Binary alloy on the pyrochlore lattice, with V₁, V₂, V₃, W₁ and W₂

The infinite pyrochlore lattice has sites (0,0,0), (1,1,0), (1,0,1), (0,1,1), repeated with periods (2,2,0), (2,0,2) and (0,2,2), with metric R² = x² + y² + z². Each site has an occupation n = 0 or 1, and H = Σ V nᵢnⱼ + Σ W nᵢnⱼnₖ, counting each pair once, with couplings labelled by symmetry class. A solute atom has n = 1, and a host atom n = 0. W₁ acts on every image of the equilateral triangle (0,0,0), (1,1,0), (1,0,1) (2 per site). W₂ acts on every image of the triangle (−1,−1,0), (0,0,0), (1,0,1) (6 per site).

class | R² | example | pairs per site
1 | 2 | (0,0,0) to (1,1,0) | 3
2 | 6 | (0,0,0) to (2,−1,1) | 6
3 | 8 | (0,0,0) to (−2,2,0), no site at its midpoint | 3

Bound the least energy per site E₀ at each concentration θ from 0 to 1, for (V₁, V₂, V₃, W₁, W₂) = (5, 1, −3, 3, 1), (3, −2, 1, 1, −1), (3, −1, 1, −1, −1), (20, 11, −3, −2, −5), (8, 1, −1, −1, −2), (20, −10, 5, 11, 7) and (20, −6, 6, 3, 5).

With spatial averages θ = ⟨n⟩, P = ⟨nᵢnⱼ⟩ and T = ⟨nᵢnⱼnₖ⟩, the energy per site is E = 3V₁P₁ + 6V₂P₂ + 3V₃P₃ + 2W₁T₁ + 6W₂T₂. An inequality that holds in every state of a small cluster can be averaged over all the cluster's symmetry images. That makes it a linear constraint on these moments in any configuration, periodic or not. Below, a, b, c, … are the values on a cluster's sites, in order, and brackets give the classes of their pairs. Coexisting domains of two structures attain the chord between their points (θ, E). Kanamori's method proves a chord to be E₀ by writing E minus the chord as a sum of nonnegative terms.

For (5, 1, −3, 3, 1), E = 15P₁ + 6P₂ − 9P₃ + 6T₁ + 6T₂. A search of periodic cells suggests these structures, with moments (θ, P₁, P₂, P₃, T₁, T₂):
I: the pure host; (0, 0, 0, 0, 0, 0); E = 0
II: solute atoms only where x − y − z ≡ 2 mod 4 (4-site cell, space group R-3m); (1/4, 0, 0, 1/4, 0, 0); E = −9/4
III: solute atoms only where y ≡ 0 mod 2 (4-site cell, space group Imma); (1/2, 1/6, 1/6, 1/2, 0, 0); E = −1
IV: host atoms only where x + y − z ≡ 2 mod 4 (4-site cell, space group R-3m); (3/4, 1/2, 1/2, 3/4, 1/4, 1/4); E = 27/4
V: the pure solute; (1, 1, 1, 1, 1, 1); E = 24

On the right triangle a (2,−2,0), b (0,0,0), c (1,0,1) [bc in class 1; ac in 2; ab in 3], the integer N = b+c−a has ⟨N⟩ = θ and ⟨N²⟩ = 3θ + 2P₁ − 2P₂ − 2P₃, so N(N−1) ≥ 0 gives L₁ = θ + P₁ − P₂ − P₃ ≥ 0.
Chord I–II is exact, as E + 9θ = 9L₁ + 6P₁ + 15P₂ + 6T₁ + 6T₂ ≥ 0.
On the sites of L₁, (a−b+c)(a−b+c−1) ≥ 0 gives L₂ = θ − P₁ + P₂ − P₃ ≥ 0.
On the regular tetrahedron a (0,0,0), b (1,1,0), c (1,0,1), d (0,1,1) [all pairs in class 1], N = a+b+c+d has ⟨N⟩ = 4θ and ⟨N²⟩ = 4θ + 12P₁, so (N−1)(N−2) ≥ 0 gives L₃ = 1 − 4θ + 6P₁ ≥ 0.
Chord II–III is exact, as E − (5θ − 7/2) = (3/2)L₁ + (15/2)L₂ + (7/2)L₃ + 6T₁ + 6T₂ ≥ 0.
On (−1,−1,0), (0,0,0), (1,0,1) [ab, bc in 1; ac in 2; abc in T₂], L₄ = ⟨(1−a)(1−b)(1−c)⟩ = 1 − 3θ + 2P₁ + P₂ − T₂ ≥ 0.
On (0,0,0), (1,1,0), (1,0,1) [all pairs in class 1; abc in T₁], L₅ = ⟨(1−a)(1−b)(1−c)⟩ = 1 − 3θ + 3P₁ − T₁ ≥ 0.
On the tetrahedron a (−1,−1,0), b (0,0,0), c (1,0,1), d (0,1,1) [ab, bc, bd in class 1; abc, abd in T₂; bcd in T₁], L₆ = ⟨abcd + b(1−a)(1−c)(1−d)⟩ = θ − 3P₁ + T₁ + 2T₂ ≥ 0.
Chord III–IV is exact, as E − (31θ − 33/2) = 8L₁ + L₂ + 13L₄ + (7/2)L₅ + (19/2)L₆ ≥ 0.
On (0,0,0), (2,−1,1) [in class 2], L₇ = ⟨(1−a)(1−b)⟩ = 1 − 2θ + P₂ ≥ 0.
On the sites of L₅, ⟨a(1−b)(1−c) + b(1−a)(1−c) + c(1−a)(1−b)⟩ = 3θ − 6P₁ + 3T₁, so L₈ = θ − 2P₁ + T₁ ≥ 0.
On the sites of L₄, ⟨a(1−b)(1−c) + c(1−a)(1−b)⟩ = 2θ − 2P₁ − 2P₂ + 2T₂, so L₉ = θ − P₁ − P₂ + T₂ ≥ 0.
Chord IV–V is exact, as E − (69θ − 45) = 9L₁ + 24L₄ + 21L₇ + 6L₈ + 30L₉ ≥ 0.

The formation energies E − 24θ are −33/4 (II), −13 (III) and −45/4 (IV). A linear program at fixed θ also bounds E₀, starting from the range that the one-site moment leaves each term alone (Fréchet's inequalities). The table gives its bound at the θ of II, III and IV as larger clusters are admitted, and the worst gap there, relative to the 11/2 by which III beats a random arrangement with the same θ, which has E = 9/2.

θ | 1/4 | 1/2 | 3/4 | gap
each term alone (Fréchet) | −9/4 | −9/2 | 27/4 | 64%
plus L on ≤ 3 sites | −9/4 | −1 | 27/4 | 0
plus L on ≤ 4 sites | −9/4 | −1 | 27/4 | 0

For (3, −2, 1, 1, −1), E = 9P₁ − 12P₂ + 3P₃ + 2T₁ − 6T₂. The candidates are:
I: θ = 0, E = 0
VI: solute atoms only at (0,0,0), (2,3,1), (3,1,2), (1,2,3), with periods (4,0,0), (0,4,0), (0,0,4) (16-site cell, space group P4₁32); (1/4, 0, 1/8, 0, 0, 0); E = −3/2
VII: solute atoms only where 2x + y ≡ 0, 1 mod 4 (8-site cell, space group P4₃22); (1/2, 1/6, 1/3, 1/6, 0, 1/12); E = −5/2
V: θ = 1, E = −4

On (2,2,0), (0,1,1), (2,0,2) [ab, bc in 2; ac in 3], (a−b+c)(a−b+c−1) ≥ 0 gives L₁₀ = θ − 2P₂ + P₃ ≥ 0.
On (0,0,0), (1,1,0), (2,−1,1) [ab in 1; ac, bc in 2], (a+b−c)(a+b−c−1) ≥ 0 gives L₁₁ = θ + P₁ − 2P₂ ≥ 0.
On the sites of L₅, ⟨ab(1−c) + ac(1−b) + bc(1−a)⟩ = 3P₁ − 3T₁, so L₁₂ = P₁ − T₁ ≥ 0.
On the tetrahedron a (−1,−1,0), b (0,0,0), c (1,0,1), d (0,1,1) [ab in class 1; abc, abd in T₂; bcd in T₁], L₁₃ = ⟨ab(1−c)(1−d) + bcd(1−a)⟩ = P₁ + T₁ − 2T₂ ≥ 0.
Chord I–VI is exact, as E + 6θ = 3L₁₀ + 3L₁₁ + L₁₂ + 3L₁₃ + 2P₁ ≥ 0.
On the regular tetrahedron a (0,0,0), b (1,1,0), c (1,0,1), d (0,1,1), add these lines, whose means follow the arrows:
  −4(a + b + c + d) → −16θ
  4(ab + ac + ad + bc + bd + cd) → 24P₁
  −3(abc + abd + acd + bcd) → −12T₁
Over 2⁴ states the least sum is −4, so L₁₄ = 1 − 4θ + 6P₁ − 3T₁ ≥ 0.
Chord VI–VII is exact, as E − (−4θ − 1/2) = (1/6)L₃ + 3L₁₀ + 3L₁₁ + 3L₁₃ + (1/3)L₁₄ ≥ 0.
Chord VII–V is exact, as E − (−3θ − 1) = L₅ + 3L₁₀ + 3L₁₁ + 3L₁₃ ≥ 0.
The formation energies E + 4θ are −1/2 (VI) and −1/2 (VII). At θ = 1/2 the linear program's bound, with Fréchet's inequalities always kept, drops from −5/2 to −7/2 without L₁₀, −17/6 without L₁₁ and −4 without L₁₃. No other single L matters there.

For (3, −1, 1, −1, −1), E = 9P₁ − 6P₂ + 3P₃ − 2T₁ − 6T₂. The candidates are:
I: θ = 0, E = 0
VI: θ = 1/4, E = −3/4
V: θ = 1, E = −2

Chord I–VI is exact, as E + 3θ = 3L₁₀ + 5L₁₂ + 3L₁₃ + P₁ ≥ 0.
Chord VI–V is exact, as E − (−(5/3)θ − 1/3) = 3L₁₀ + 4L₁₂ + 3L₁₃ + (1/3)L₁₄ ≥ 0.
At θ = 1/4 the linear program's bound drops from −3/4 to −5/4 without L₁₀, −5/4 without L₁₂ and −9/4 without L₁₃. No other single L matters there.

For (20, 11, −3, −2, −5), E = 60P₁ + 66P₂ − 9P₃ − 4T₁ − 30T₂. The candidates are:
I: θ = 0, E = 0
II: θ = 1/4, E = −9/4
III: θ = 1/2, E = 33/2
VIII: host atoms only where z ≡ 0 mod 3 (12-site cell, space group I4₁/amd); (2/3, 4/9, 1/3, 4/9, 1/3, 2/9); E = 110/3
IV: θ = 3/4, E = 191/4
V: θ = 1, E = 83

Chord I–II is exact, as E + 9θ = 9L₁ + 19L₁₂ + 15L₁₃ + 17P₁ + 75P₂ ≥ 0.
On the tetrahedron a (−1,−1,0), b (0,0,0), c (1,0,1), d (0,1,1) [ab, bc, bd, cd in 1; ac, ad in 2; abc, abd in T₂; bcd in T₁], L₁₅ = ⟨acd(1−b) + (1−a)(1−b)(1−c)(1−d)⟩ = 1 − 4θ + 4P₁ + 2P₂ − T₁ − 2T₂ ≥ 0.
On a (1,1,0), b (2,2,0), c (1,0,1), d (3,2,1), e (2,0,2) [ab, ac, bd, ce in 1; ad, ae, bc, de in 2; be, cd in 3], N = a−b−c+d+e has ⟨N⟩ = θ and ⟨N²⟩ = 5θ − 8P₁ + 8P₂ − 4P₃, so N(N−1) ≥ 0 gives L₁₆ = θ − 2P₁ + 2P₂ − P₃ ≥ 0.
On a (1,1,0), b (0,1,1), c (3,2,1), d (2,0,2), e (1,3,2), add:
  e − (a + b + c + d) → −3θ
  ab → P₁
  2ad + ac + bd + cd → 5P₂
  −ae → −P₃
  bc − de → 0, in a further class 4, with R² = 10
Over 2⁵ states the least sum is −1, so L₁₇ = 1 − 3θ + P₁ + 5P₂ − P₃ ≥ 0.
Chord II–III is exact, as E − (75θ − 21) = 15L₁₅ + 3L₁₆ + 6L₁₇ + 11T₁ ≥ 0.
On the sites of L₁₇, add:
  e − 2(a + b + c + d) → −7θ
  ab → P₁
  2ad + ac + bd + cd → 5P₂
  −ae → −P₃
  bc − de → 0, in class 4
Over 2⁵ states the least sum is −3, so L₁₈ = 3 − 7θ + P₁ + 5P₂ − P₃ ≥ 0.
Chord III–VIII is exact, as E − (121θ − 44) = 22L₄ + 4L₁₅ + 3L₁₆ + 6L₁₈ ≥ 0.
Chord VIII–IV is exact, as E − (133θ − 52) = 30L₄ + 4L₅ + 12L₇ + 7L₁₆ + 2L₁₈ ≥ 0.
Chord IV–V is exact, as E − (141θ − 58) = 6L₂ + 30L₄ + 4L₅ + 24L₇ + 3L₁₆ ≥ 0.
The formation energies E − 83θ are −23 (II), −25 (III), −56/3 (VIII) and −29/2 (IV).

For (8, 1, −1, −1, −2), E = 24P₁ + 6P₂ − 3P₃ − 2T₁ − 12T₂. The candidates are:
I: θ = 0, E = 0
II: θ = 1/4, E = −3/4
III: θ = 1/2, E = 7/2
V: θ = 1, E = 13

Chord I–II is exact, as E + 3θ = 3L₁ + 8L₁₂ + 6L₁₃ + 7P₁ + 9P₂ ≥ 0.
On a (1,1,0), b (2,2,0), c (1,0,1), d (0,1,1), e (2,0,2), add:
  −(b + e) − 4(a + c + d) → −14θ
  4(ac + ad + cd) + 3(ab + ce) → 18P₁
  2(bd + de) + ae + bc → 6P₂
  −2be → −2P₃
  −2(abc + ace) − 4(abd + cde) → −12T₂
Over 2⁵ states the least sum is −4, so L₁₉ = 2 − 7θ + 9P₁ + 3P₂ − P₃ − 6T₂ ≥ 0.
Chord II–III is exact, as E − (17θ − 5) = (3/2)L₁ + (1/3)L₃ + (1/6)L₁₄ + (3/2)L₁₅ + (3/2)L₁₉ ≥ 0.
Chord III–V is exact, as E − (19θ − 6) = (3/2)L₁ + L₄ + L₅ + L₁₅ + (3/2)L₁₉ ≥ 0.
The formation energies E − 13θ are −4 (II) and −3 (III).

For (20, −10, 5, 11, 7), E = 60P₁ − 60P₂ + 15P₃ + 22T₁ + 42T₂. The candidates are:
I: θ = 0, E = 0
VI: θ = 1/4, E = −15/2
VII: θ = 1/2, E = −4
IX: host atoms only at (0,0,0), (2,3,1), (3,1,2), (1,2,3), with periods (4,0,0), (0,4,0), (0,0,4) (16-site cell, space group P4₁32); (3/4, 1/2, 5/8, 1/2, 1/4, 3/8); E = 85/4
V: θ = 1, E = 79

Chord I–VI is exact, as E + 30θ = 15L₁₀ + 15L₁₁ + 45P₁ + 22T₁ + 42T₂ ≥ 0.
On the tetrahedron a (−1,−1,0), b (0,0,0), c (1,0,1), d (0,1,1) [ab, cd in 1; ac, ad in 2; abc, abd in T₂; bcd in T₁], L₂₀ = ⟨a(1−b)(1−c)(1−d) + cd(1−a)(1−b)⟩ = θ − 2P₂ − T₁ + 2T₂ ≥ 0.
On a (1,1,0), b (2,2,0), c (1,0,1), d (2,0,2), e (0,2,2), add:
  a + c → 2θ
  −(ab + cd) → −2P₁
  −(ad + ae + bc + ce) → −4P₂
  bd + be + de → 3P₃
  abc + acd → 2T₂
Over 2⁵ states the least sum is 0, so L₂₁ = 2θ − 2P₁ − 4P₂ + 3P₃ + 2T₂ ≥ 0.
Chord VI–VII is exact, as E − (14θ − 11) = 11L₃ + 6L₁₀ + 18L₂₀ + 3L₂₁ + 40T₁ ≥ 0.
On the sites of L₁₄, add:
  a + b + c + d → 4θ
  −2(ab + ac + ad + bc + bd + cd) → −12P₁
  3(abc + abd + acd + bcd) → 12T₁
Over 2⁴ states the least sum is 0, so L₂₂ = θ − 3P₁ + 3T₁ ≥ 0.
On a (1,1,0), b (2,2,0), c (1,0,1), d (0,1,1), e (2,0,2), f (0,2,2), add:
  a + c + d − (b + e + f) → 0
  ac + ad + cd − (ab + ce + df) → 0, in class 1
  −(ae + af + bc + bd + cf + de) → −6P₂
  2(be + bf + ef) → 6P₃
  −acd → −T₁
Over 2⁶ states the least sum is −1, so L₂₃ = 1 − 6P₂ + 6P₃ − T₁ ≥ 0.
Chord VII–IX is exact, as E − (101θ − 109/2) = 52L₅ + (3/2)L₁₁ + 21L₂₀ + (65/2)L₂₂ + (5/2)L₂₃ ≥ 0.
Chord IX–V is exact, as E − (231θ − 152) = (299/2)L₅ + 195L₈ + (3/2)L₁₁ + 21L₂₀ + (5/2)L₂₃ ≥ 0.
The formation energies E − 79θ are −109/4 (VI), −87/2 (VII) and −38 (IX). At θ = 1/2 the linear program's bound drops from −4 to −20/3 without L₂₀. No other single L matters there.

For (20, −6, 6, 3, 5), E = 60P₁ − 36P₂ + 18P₃ + 6T₁ + 30T₂. The candidates are:
I: θ = 0, E = 0
VI: θ = 1/4, E = −9/2
VII: θ = 1/2, E = 7/2
X: host atoms only at (0,0,0), (−3,1,0), (5,1,0), (2,2,0), (0,−3,1), (0,1,1), (3,2,1), (0,5,1), (1,3,2), (−1,0,3), (3,0,3), (0,0,4), with periods (2,2,4), (−2,4,2), (4,4,−4) (36-site cell, space group P3₂12); (2/3, 7/18, 17/36, 1/3, 1/6, 17/72); E = 245/12
IX: θ = 3/4, E = 117/4
V: θ = 1, E = 78

Chord I–VI is exact, as E + 18θ = 18L₁₀ + 60P₁ + 6T₁ + 30T₂ ≥ 0.
On the sites of L₂₃, add:
  a + c + d → 3θ
  −(ab + ce + df) → −3P₁
  −(ae + af + bc + bd + cf + de) → −6P₂
  be + bf + ef → 3P₃
  −2acd → −2T₁
  abc + abd + ace + adf + cde + cdf → 6T₂
Over 2⁶ states the least sum is 0, so L₂₄ = 3θ − 3P₁ − 6P₂ + 3P₃ − 2T₁ + 6T₂ ≥ 0.
Chord VI–VII is exact, as E − (32θ − 25/2) = (25/2)L₃ + 3L₁₀ + 5L₂₄ + 16T₁ ≥ 0.
On (0,0,0), (−2,2,0) [in class 3], L₂₅ = ⟨(1−a)(1−b)⟩ = 1 − 2θ + P₃ ≥ 0.
Chord VII–X is not proved: E − ((203/2)θ − 143/3) = (265/6)L₅ + (11/2)L₂₀ + 21L₂₂ + L₂₃ + (19/6)L₂₄ + (5/2)L₂₅ ≥ 0 falls 5/12 short, at moments (2/3, 7/18, 17/36, 1/3, 1/6, 2/9) for which no structure was found.
Chord X–IX is not proved: E − (106θ − 152/3) = (128/3)L₅ + 10L₂₀ + 21L₂₂ + L₂₃ + (5/3)L₂₄ + 7L₂₅ ≥ 0 falls 5/12 short, at moments (2/3, 7/18, 17/36, 1/3, 1/6, 2/9) for which no structure was found.
Chord IX–V is exact, as E − (195θ − 117) = 99L₅ + 120L₈ + 3L₁₁ + 15L₂₀ + 18L₂₅ ≥ 0.
The formation energies E − 78θ are −24 (VI), −71/2 (VII), −379/12 (X) and −117/4 (IX). At θ = 1/2 the linear program's bound drops from 7/2 to 3 without L₂₄. No other single L matters there.

The searches whose results were kept took 3 s.